The quadrupole polarizability of a Coulomb well with a repulsive 1/r² core, in three dimensions

One particle moves in the 3D continuum with H = −½∇² + V and V = 3/r² − 3/r. The positive function ψ = r² exp(−r) solves Hψ = Eψ with E = −1/2, and so is the ground state. For W = r² P₂(cos θ), bound α = 2⟨Wψ|(H − E)⁻¹|Wψ⟩/⟨ψ|ψ⟩ from both sides, using only averages in ψ. Bounds are rounded outwards. Widths are taken from the printed bounds; other table entries, intermediate steps and diagnostics use unrounded values.

As an exception, percentages come from the printed numbers.

The density ψ² has ⟨r²⟩ = 14, ⟨r³⟩ = 63, ⟨r⁴⟩ = 315, ⟨r⁵⟩ = 3465/2 and ⟨r⁶⟩ = 10395. With u = rψ′/ψ, ⟨u²r²⟩ = 119, ⟨u²r³⟩ = 1449/2 and ⟨u²r⁴⟩ = 4725, and by parts ⟨2urᵏ⟩ = −(k + 3)⟨rᵏ⟩. The angular factor Y = P₂(cos θ) has mean square 1/5, and −r²∇²Y = 6Y.

For a trial response Fψ, the energy above E is ½⟨|∇F|²⟩, so Hylleraas's principle reads α ≥ ⟨4FW − |∇F|²⟩. With F = f(r)Y this is (1/5)⟨4fr² − f′² − 6f²/r²⟩. The best multiple of r² gives Kirkwood's α ≥ (1/5)×630²/140 = 567. Adding r³ gives the matrix [140, 756; 756, 4725] and source v = (630, 3465), so f = 135r²/34 + 5r³/51 and α ≥ (1/5)×(48300/17) = 9660/17 ≈ 568.23.

From above, take any flow J that carries the induced charge, −∇·(ψ²J) = 2ψ²W. Then ⟨4FW − |∇F|²⟩ = ⟨|J|² − |J − ∇F|²⟩, so α ≤ ⟨|J|²⟩ (Thomson's principle), with no need for a gap. For J = aY r̂ + br∇Y, any a(r) fixes 6b = 2r³ + ra′ + (2 + 2u)a, and α ≤ (1/5)⟨a² + 6b²⟩. A purely angular flow gives α ≤ (2/15)⟨r⁶⟩ = 1386. For a = cr, the bound is (1/30)[41580 − 2×2520c + Bc²], with B = 4×119 − 15×14 = 266. At c = 180/19 it is α ≤ 11214/19 ≈ 590.3. Two terms have B = [266, 1386; 1386, 8190] and the source 4v, so a = 405r/73 + 55r²/73 and α ≤ 41748/73 ≈ 571.90.

With n terms on each side (powers 2, 3, 1, 4, … in f, and one lower in a):
n | ms | α ≥ | α ≤ | width/α
1 | 0.6 | 567 | 591 | 4.2%
2 | 1 | 568.2 | 571.9 | 0.65%
3 | 2 | 2856/5 | 2856/5 | 0

The bounds meet, so J = ∇F and α is exact. Kirkwood's value, 567, is 0.74% too low. Read backwards with the last row, Unsöld's α ≤ 2⟨W²⟩/Δ limits the gap Δ from E to this channel's spectrum to at most 0.2206. The continuum is 1/2 above E, so the channel holds a bound state.